Temple–Kato bounds from the top down for a particle on the 4-sphere

(a) A particle on the unit 4-sphere has H = −∇² + V with V = −(1/2) cos θ + (1/2) cos³θ (ħ²/2m = 1), where θ is the angle from a pole. E₀ < E₁ < … are its levels among functions of θ alone. Starting from a crude lower bound on E₂, enclose E₁ and then E₀.
(b) As in (a), with V = −(1/2) cos θ + cos³θ.
(c) As in (a), with V = −(1/2) cos θ + 4 cos³θ.

Bounds are rounded outwards (lower ones down, upper ones up), and energy variances are rounded up. Gaps and percentages come from the rounded numbers as printed.

(a) Here ∇²ψ = ψ″ + 3ψ′ cot θ, with weight sin³θ. With c = cos θ ∈ [−1, 1], V = c³/2 − c/2.

Without V, level n is n(n + 3). Since
  V + 1/4 = c³/2 − c/2 + 1/4 = (1/2)(c − 1/2)²(c + 1) + (1/8)(1 − c) ≥ 0
min–max gives E₂ ≥ 10 − 1/4 = 39/4.

Write η for a state's mean energy and σ² for its variance. For χ = −1/40 + c + c²/40, (H − 4)χ = c⁵/80 + c⁴/2 − c³/40 − 7c²/20 + c/80 + 1/20. Averaging over the normalized measure, ⟨cⁿ⁺²⟩/⟨cⁿ⟩ = (n + 1)/(n + 5) and odd moments vanish, so ⟨c²⟩ = 1/5, ⟨c⁴⟩ = 3/35, ⟨c⁶⟩ = 1/21, ⟨c⁸⟩ = 1/33 and ⟨c¹⁰⟩ = 3/143. Then
  ‖χ‖² = ⟨c⁴/1600 + c³/20 + 799c²/800 − c/20 + 1/1600⟩ = 3/56000 + 799/4000 + 1/1600 = 1403/7000
  (χ, (H − 4)χ) = ⟨c⁷/3200 + c⁶/40 + 1597c⁵/3200 − 37c⁴/800 − 1117c³/3200 + 9c²/400 + 159c/3200 − 1/800⟩ = 1/840 − 111/28000 + 9/2000 − 1/800 = 1/2100
  ‖(H − 4)χ‖² = ⟨c¹⁰/6400 + c⁹/80 + 399c⁸/1600 − 27c⁷/800 − 1117c⁶/3200 + c⁵/32 + 11c⁴/64 − 9c³/800 − 223c²/6400 + c/800 + 1/400⟩ = 3/915200 + 133/17600 − 1117/67200 + 33/2240 − 223/32000 + 1/400 = 41/34125
so η₁ = 4 + (1/2100)/(1403/7000) = 16846/4209 and σ₁² = (41/34125)/(1403/7000) − (10/4209)² < 0.00599. As (H − E₁)(H − 39/4) ≥ 0, E₁ ≥ 16846/4209 − 0.00599/(39/4 − 16846/4209) > 4.00133.

Now E₁ ≥ 4 serves in Temple's inequality for the lowest level. For ψ = 1 + c/12, Hψ = c⁴/24 + c³/2 − c²/24 − c/6. With the same moments,
  ‖ψ‖² = ⟨c²/144 + c/6 + 1⟩ = 1/720 + 1 = 721/720
  (ψ, Hψ) = ⟨c⁵/288 + c⁴/12 + 143c³/288 − c²/18 − c/6⟩ = 1/140 − 1/90 = −1/252
  ‖Hψ‖² = ⟨c⁸/576 + c⁷/24 + 71c⁶/288 − c⁵/18 − 95c⁴/576 + c³/72 + c²/36⟩ = 1/19008 + 71/6048 − 19/1344 + 1/180 = 89/27720
so η = (−1/252)/(721/720) = −20/5047 and σ² = (89/27720)/(721/720) − (20/5047)² < 0.0032. Thus E₀ ≥ −20/5047 − 0.0032/(4 + 20/5047) > −0.00477.

Since E₀ ≤ −20/5047, also (H + 20/5047)(H − E₁) ≥ 0, and χ gives Kato's E₁ ≤ 16846/4209 + 0.00599/(16846/4209 + 20/5047) < 4.00388.

So −0.00477 ≤ E₀ ≤ −0.00396, a gap of 0.43% of the zero-point energy (0.188). Numerically (uncertified) E₀ ≈ −0.004229. On the same scale the lower bound misses it by 0.29%, and the upper by 0.14%. The interval 4.00133 ≤ E₁ ≤ 4.00388, around the numerical 4.002882, is 0.064% of the numerical spacing. Note that η₁ ≈ 4.002376 lies below E₁, so it is no upper bound.

(b) With c = cos θ ∈ [−1, 1], V = c³ − c/2.

Without V, level n is n(n + 3). Since
  V + 1/2 = c³ − c/2 + 1/2 = (c + 1)[(c − 1/2)² + 1/4] ≥ 0
min–max gives E₂ ≥ 10 − 1/2 = 19/2.

For χ = c, (H − 4)χ = c⁴ − c²/2. Averaging over the normalized measure, ⟨cⁿ⁺²⟩/⟨cⁿ⟩ = (n + 1)/(n + 5) and odd moments vanish, so ⟨c²⟩ = 1/5, ⟨c⁴⟩ = 3/35, ⟨c⁶⟩ = 1/21 and ⟨c⁸⟩ = 1/33. Then
  ‖χ‖² = ⟨c²⟩ = 1/5
  (χ, (H − 4)χ) = ⟨c⁵ − c³/2⟩ = 0
  ‖(H − 4)χ‖² = ⟨c⁸ − c⁶ + c⁴/4⟩ = 1/33 − 1/21 + 3/140 = 19/4620
so η₁ = 4 and σ₁² = (19/4620)/(1/5) = 19/924. As (H − E₁)(H − 19/2) ≥ 0, E₁ ≥ 4 − (19/924)/(19/2 − 4) = 20309/5082 > 3.9962.

Now E₁ ≥ 31/8 serves in Temple's inequality for the lowest level. For ψ = 1, Hψ = c³ − c/2. With the same moments,
  (ψ, Hψ) = ⟨c³ − c/2⟩ = 0
  ‖Hψ‖² = ⟨c⁶ − c⁴ + c²/4⟩ = 1/21 − 3/35 + 1/20 = 1/84
so η = 0 and σ² = 1/84. Thus E₀ ≥ −(1/84)/(31/8) = −2/651 > −0.0031.

Since E₀ ≤ 0, also H(H − E₁) ≥ 0, and χ gives Kato's E₁ ≤ 4 + (19/924)/(4) = 14803/3696 < 4.0052.

So −0.0031 ≤ E₀ ≤ 0.0000, a gap of 0.62% of the zero-point energy (0.499). Numerically (uncertified) E₀ ≈ −0.00086. On the same scale the lower bound misses it by 0.45%, and the upper by 0.17%. The interval 3.9962 ≤ E₁ ≤ 4.0052, around the numerical 3.99865, is 0.23% of the numerical spacing.

(c) With c = cos θ ∈ [−1, 1], V = 4c³ − c/2.

Without V, level n is n(n + 3). Since
  V + 7/2 = 4c³ − c/2 + 7/2 = (c + 1)[4(c − 1/2)² + 5/2] ≥ 0
min–max gives E₂ ≥ 10 − 7/2 = 13/2.

For χ = 1/8 + c − 3c²/8, (H − 4)χ = −3c⁵/2 + 4c⁴ + 11c³/16 − 11c²/4 − c/16 + 1/4. Averaging over the normalized measure, ⟨cⁿ⁺²⟩/⟨cⁿ⟩ = (n + 1)/(n + 5) and odd moments vanish, so ⟨c²⟩ = 1/5, ⟨c⁴⟩ = 3/35, ⟨c⁶⟩ = 1/21, ⟨c⁸⟩ = 1/33 and ⟨c¹⁰⟩ = 3/143. Then
  ‖χ‖² = ⟨9c⁴/64 − 3c³/4 + 29c²/32 + c/4 + 1/64⟩ = 27/2240 + 29/160 + 1/64 = 117/560
  (χ, (H − 4)χ) = ⟨9c⁷/16 − 3c⁶ + 455c⁵/128 + 71c⁴/32 − 169c³/64 − c²/2 + 31c/128 + 1/32⟩ = −1/7 + 213/1120 − 1/10 + 1/32 = −3/140
  ‖(H − 4)χ‖² = ⟨9c¹⁰/4 − 12c⁹ + 223c⁸/16 + 55c⁷/4 − 5463c⁶/256 − 161c⁵/32 + 1213c⁴/128 + 11c³/16 − 351c²/256 − c/32 + 1/16⟩ = 27/572 + 223/528 − 1821/1792 + 3639/4480 − 351/1280 + 1/16 = 673/12480
so η₁ = 4 + (−3/140)/(117/560) = 152/39 and σ₁² = (673/12480)/(117/560) − (4/39)² < 0.248. As (H − E₁)(H − 13/2) ≥ 0, E₁ ≥ 152/39 − 0.248/(13/2 − 152/39) > 3.802.

Now E₁ ≥ 11/3 serves in Temple's inequality for the lowest level. For ψ = 1 − c/3, Hψ = −4c⁴/3 + 4c³ + c²/6 − 11c/6. With the same moments,
  ‖ψ‖² = ⟨c²/9 − 2c/3 + 1⟩ = 1/45 + 1 = 46/45
  (ψ, Hψ) = ⟨4c⁵/9 − 8c⁴/3 + 71c³/18 + 7c²/9 − 11c/6⟩ = −8/35 + 7/45 = −23/315
  ‖Hψ‖² = ⟨16c⁸/9 − 32c⁷/3 + 140c⁶/9 + 56c⁵/9 − 527c⁴/36 − 11c³/18 + 121c²/36⟩ = 16/297 + 20/27 − 527/420 + 121/180 = 4409/20790
so η = (−23/315)/(46/45) = −1/14 and σ² = (4409/20790)/(46/45) − (1/14)² < 0.203. Thus E₀ ≥ −1/14 − 0.203/(11/3 + 1/14) > −0.126.

Since E₀ ≤ −1/14, also (H + 1/14)(H − E₁) ≥ 0, and χ gives Kato's E₁ ≤ 152/39 + 0.248/(152/39 + 1/14) < 3.960.

So −0.126 ≤ E₀ ≤ −0.071, a gap of 1.6% of the zero-point energy (3.42). Numerically (uncertified) E₀ ≈ −0.0849. On the same scale the lower bound misses it by 1.2%, and the upper by 0.41%. The interval 3.802 ≤ E₁ ≤ 3.960, around the numerical 3.8894, is 4.0% of the numerical spacing.